Ising model on the rectangular lattice, with J₁, J₂, W and h

The infinite rectangular lattice consists of the integer points (x, y), with metric R² = x² + 2y². Each site has a spin σ = ±1, and H = Σ J σᵢσⱼ + Σ W σᵢσⱼσₖ − Σ h σᵢ, counting each pair once, with couplings labelled by symmetry class. W acts on every image of the straight row (0,0), (0,1), (0,2) (1 per site).

class | R² | example | pairs per site
1 | 1 | (0,0) to (1,0) | 1
2 | 2 | (0,0) to (0,1) | 1

Bound the ground-state energy per site, E₀, for (J₁, J₂, W, h) = (5, 2, 1, 16), (20, 2, −10, 35), (−6, 4, 1, 2), (3, −1, −1, 1) and (−6, 1, 1, 1).

With spatial averages M = ⟨σ⟩, C = ⟨σᵢσⱼ⟩ and T = ⟨σᵢσⱼσₖ⟩, the energy per site is E = J₁C₁ + J₂C₂ + WT − hM. An inequality that holds in every state of a small cluster can be averaged over all the cluster's symmetry images. That makes it a linear constraint on these moments in any configuration, periodic or not. Below, a, b, c, … are the values on a cluster's sites, in order, and brackets give the classes of their pairs. Each step adds a constraint that the last optimum violates, and minimizes E again. The steps were picked from a wider search, with the final certificate known.

For (5, 2, 1, 16), E = −16M + 5C₁ + 2C₂ + T. Term by term, E ≥ −24 at the moments (M, C₁, C₂, T) = (1, −1, −1, −1).
On the pair a (0,0), b (1,0) [in class 1], L₁ = ⟨(1−a)(1−b)⟩ = 1 − 2M + C₁ ≥ 0. It was −2 at the last optimum; now linear programming gives E ≥ −14 at (1, 1, −1, −1).
On (0,0), (0,1) [in class 2], L₂ = ⟨(1−a)(1−b)⟩ = 1 − 2M + C₂ ≥ 0. It was −2; now E ≥ −10 at (1, 1, 1, −1).
On the straight row a (0,0), b (0,1), c (0,2), add these lines, whose means follow the arrows:
  −(a + c) → −2M
  −(ab + bc) → −2C₂
  2abc → 2T
Over 2³ states the least sum is −2, so L₃ = 1 − M − C₂ + T ≥ 0. It was −2; now E ≥ −26/3 at (1/3, −1/3, −1/3, −1).
The certificate is E + 26/3 = 5L₁ + (8/3)L₂ + (2/3)L₃ + (1/3)(1 + T), in which no term is negative. From above, a search of periodic cells suggests σ = −1 only where x − y ≡ 0 mod 3 (3-site cell). Per cell 2 of 3 and 2 of 3 pairs are antiparallel, which matches the optimum, so E₀ = −26/3.
Relative to the ordering energy (a uniformly random configuration’s energy minus this one’s), 26/3, the gap went 177%, 62%, 15%, 0, and dropping one constraint reopens it to 108% (L₁), 62% (L₂) or 15% (L₃). For general couplings the multipliers are J₁ on L₁, (J₂ + h − 2J₁)/3 on L₂, (h − 2J₁ − 2J₂)/3 on L₃ and (2J₁ + 2J₂ + 3W − h)/3 on (1 + T). Varying h alone, the proof holds for 14 ≤ h ≤ 17. Above 17 the structure is beaten by σ = +1 everywhere, with moments (1, 1, 1, 1).

For (20, 2, −10, 35), E = −35M + 20C₁ + 2C₂ − 10T. With L₁ to L₃, E ≥ −32 at (0, −1, −1, 1).
On the sites of L₃, add:
  −(a + c) → −2M
  ab + bc → 2C₂
  −2abc → −2T
Over 2³ states the least sum is −2, so L₄ = 1 − M + C₂ − T ≥ 0. It was −1; now E ≥ −30 at (0, −1, 0, 1).
On a (0,0), b (1,0), c (0,1), d (1,1), e (0,2), f (1,2), add:
  ab + cd + ef → 3C₁
  −(ace + bdf) → −2T
Over 2⁶ states the least sum is −3, so L₅ = 3 + 3C₁ − 2T ≥ 0. It was −2; now E ≥ −83/3 at (1/3, −1/3, 1/3, 1).
The certificate is E + 83/3 = (33/2)L₁ + 2L₄ + (7/6)L₅ + (17/3)(1 − T). Take σ = −1 only where 3x + 2y ≡ 0, 2 mod 6 (6-site cell). Per cell 4 of 6 and 2 of 6 pairs are antiparallel, which matches the optimum, so E₀ = −83/3.
Relative to the ordering energy, 83/3, the gap went 16%, 8.4%, 0, and dropping one constraint reopens it to 80% (L₁), 4.8% (L₄) or 8.4% (L₅). The simpler choice of σ = +1 everywhere has moments (1, 1, 1, 1), so the certificate's nonzero term is L₅ = 4, and it lies (7/6)·4 = 14/3 above the lower bound.

For (−6, 4, 1, 2), E = −2M − 6C₁ + 4C₂ + T. With L₁ to L₅, E ≥ −11 at (0, 1, −1, −1).
On the sites of L₃, add:
  a + c → 2M
  ab + bc → 2C₂
  2abc → 2T
Over 2³ states the least sum is −2, so L₆ = 1 + M + C₂ + T ≥ 0. It was −1; now E ≥ −10 at (0, 1, −1, 0).
The certificate is E + 10 = (3/2)L₂ + L₆ + 6(1 − C₁) + (3/2)(1 + C₂). Take σ = −1 only where y ≡ 0 mod 2 (2-site cell). Per cell 0 of 2 and 2 of 2 pairs are antiparallel, which matches the optimum, so E₀ = −10.
Relative to the ordering energy, 10, the gap went 10%, 0, and dropping one constraint reopens it to 30% (L₂) or 10% (L₆). As T = (1/2)L₂ + L₆ − (3/2)(1 + C₂), any configuration within ε of E₀ has −ε ≤ T ≤ ε.

For (3, −1, −1, 1), E = −M + 3C₁ − C₂ − T. With L₁ to L₆, E ≥ −4 at (0, −1, 1, 0).
The certificate is E + 4 = (1/2)L₁ + (1/2)L₅ + (1 + C₁) + (1 − C₂). Take σ = −1 only where x ≡ 0 mod 2 (2-site cell). Per cell 2 of 2 and 0 of 2 pairs are antiparallel, which matches the optimum, so E₀ = −4.
Relative to the ordering energy, 4, dropping one constraint reopens the gap to 25% (L₅). Dropping just L₁ costs nothing. For general couplings the multipliers are h/2 on L₁, −W/2 on L₅, (2J₁ + 3W − h)/2 on (1 + C₁) and −J₂ on (1 − C₂). Varying h alone, the proof holds for 0 ≤ h ≤ 3.

For (−6, 1, 1, 1), E = −M − 6C₁ + C₂ + T. With L₁ to L₆, E ≥ −23/3 at (1/3, 1, −1/3, −1).
The certificate is E + 23/3 = (2/3)L₂ + (1/3)L₆ + 6(1 − C₁) + (2/3)(1 + T). Take σ = −1 only where y ≡ 0 mod 3 (3-site cell). Per cell 0 of 3 and 2 of 3 pairs are antiparallel, which matches the optimum, so E₀ = −23/3.
Relative to the ordering energy, 23/3, dropping one constraint reopens the gap to 17% (L₂) or 4.3% (L₆). As C₂ = −1/3 + (1/3)L₂ + (2/3)L₆ − (2/3)(1 + T), any configuration within ε of E₀ has −1/3 − ε ≤ C₂ ≤ −1/3 + 2ε.

The searches whose results were kept took 0.5 s.